A strict-correlation bound on the ground state of five electrons hopping on 11 sites of a triangular lattice

A finite lattice model has five spin-polarized electrons, at most one per site. Along two unit vectors at 60°, the sites are A (2,0), B (3,0), C (4,0), D (3,1), E (1,2), F (2,2), G (3,2), H (4,2), J (0,3), K (1,3), L (2,3):

   A B C
      D
   E F G H
  J K L

The screened pair energy 200 exp(−r/5)/r is rounded to w = 164, 82, 67, 45, 37, 29, 27 at squared distances r² = 1, 3, 4, 7, 9, 12, 13. An attraction −w to F (−230 on the site itself) gives the rounded site energies v = A −67, B −82, C −67, D −164, E −164, F −230, G −164, H −67, J −82, K −164, L −164. With n_i counting the particles on site i, the Hamiltonian is Ĥ = T + Σ v_i n_i + W, where W is the total repulsion and T hops with amplitude −t = −15 along the bonds AB, BC, BD, CD, DF, DG, EF, EJ, EK, FG, FK, FL, GH, GL, JK, KL. E₀ is its lowest eigenvalue.

Bounds are rounded outwards (lower ones down, upper ones up). Gaps come from the printed numbers.

The pair energies are
    B   C   D  E   F   G   H   J   K   L
A 164  67  82 82  67  45  29  45  45  37
B     164 164 67  82  67  45  37  45  45
C         164 45  67  82  67  27  37  45
D             82 164 164  82  45  67  82
E                164  67  37 164 164  82
F                    164  67  82 164 164
G                        164  45  82 164
H                             27  45  82
J                                164  67
K                                    164

Upper bounds. Without hopping, the best configuration (list of occupied sites) is ACFHJ, with repulsion 67 + 67 + 29 + 45 + 67 + 67 + 27 + 67 + 82 + 27 = 545 and site energy −513, so E₀ ≤ 32. A trial vector from diagonalizing 462 states gives E₀ ≤ −23.22, with ⟨n⟩ = A 0.97, B 0.07, C 0.55, D 0.38, E 0.24, F 0.29, G 0.08, H 0.94, J 0.68, K 0.14, L 0.65 (rounding makes them total 4.99). Gaps are relative to the 55.22 that hopping gains.

Lower bounds. For any potential u, Ĥ = (T + Σ (v_i + u_i) n_i) + (W − Σ u_i n_i). The first part describes free fermions, and is at least the sum of its lowest filled levels, which are rounded down here. The second is classical, and is at least its minimum over the 462 configurations.
1. Take u = 0. The filled levels sum to −249.15 − 183.00 − 174.64 − 165.58 − 151.42 = −923.79. The classical minimum is 493, at ACHJL. So E₀ ≥ −430.79 (gap 738%).
2. Take u = −v, which leaves bare hopping. The filled levels sum to −52.62 − 33.56 − 21.81 − 4.82 − 4.46 = −117.27. The classical minimum is 545 − 513 = 32, at ACFHJ. So E₀ ≥ −85.27 (gap 112%).
3. Take the mean field of the trial occupations, Σ_{j≠i} w_ij ⟨n_j⟩, rounded and shifted: u = (0, 250, 81, 222, 206, 261, 312, 9, 27, 237, 111). The filled levels sum to −67.98 − 62.71 − 59.18 − 56.55 + 5.38 = −241.04. The classical minimum is 820 − 1086 = −266, at BCEGK. So E₀ ≥ −507.04 (gap 876%).
4. Maximize over u, which is Kohn–Sham theory with the strictly correlated functional, and round: u = (2, 66, 2, 107, 99, 163, 129, 5, 0, 110, 91). The filled levels sum to −115.16 − 93.11 − 82.28 − 67.96 − 67.06 = −425.57. The classical minimum is 545 − 172 = 373, at ACFHJ (tied with ACFHK, ADEHL, ADHJL and BFHJL). So E₀ ≥ −52.57 (gap 53%).

Before u is rounded, mixtures of the free ground states and of the classical minima share one density, A 0.87, B 0.13, C 0.47, D 0.40, E 0.28, F 0.39, G 0.21, H 0.79, J 0.71, K 0.22, L 0.52 (uncertified; rounding makes them total 4.99). The determinant of the filled levels is itself a trial state, with energy at most 5.7. The gap of 29.35 has two sources: the trial vector lies 10.50 above step 4's sum of levels and 18.85 above its classical minimum. Eight of the vector's likeliest configurations are
configuration | repulsion W | Σu | W − Σu above its minimum | probability
ADHJL | 578 | 205 | 0 | 0.186
ACHJL | 493 | 100 | 20 | 0.152
ACFHJ | 545 | 172 | 0 | 0.148
ACEHL | 573 | 199 | 1 | 0.091
ADEHL | 677 | 304 | 0 | 0.074
ADFHJ | 690 | 277 | 40 | 0.037
ACHKL | 618 | 210 | 35 | 0.025
ADHKL | 715 | 315 | 27 | 0.022

Changing the hopping, with u optimized anew and each gap relative to that hopping's gain:
t | E₀ ≥, with u = 0 | E₀ ≥, best u | E₀ ≤ | gap
3 | −398.7 | 22.22 | 29.48 | 288%
10 | −415.6 | −18.46 | 3.43 | 77%
15 | −430.8 | −52.57 | −23.22 | 53%
30 | −492.5 | −160.25 | −119.23 | 27%
100 | −942.9 | −691.10 | −640.06 | 7.6%
300 | −2468.4 | −2248.30 | −2192.28 | 2.5%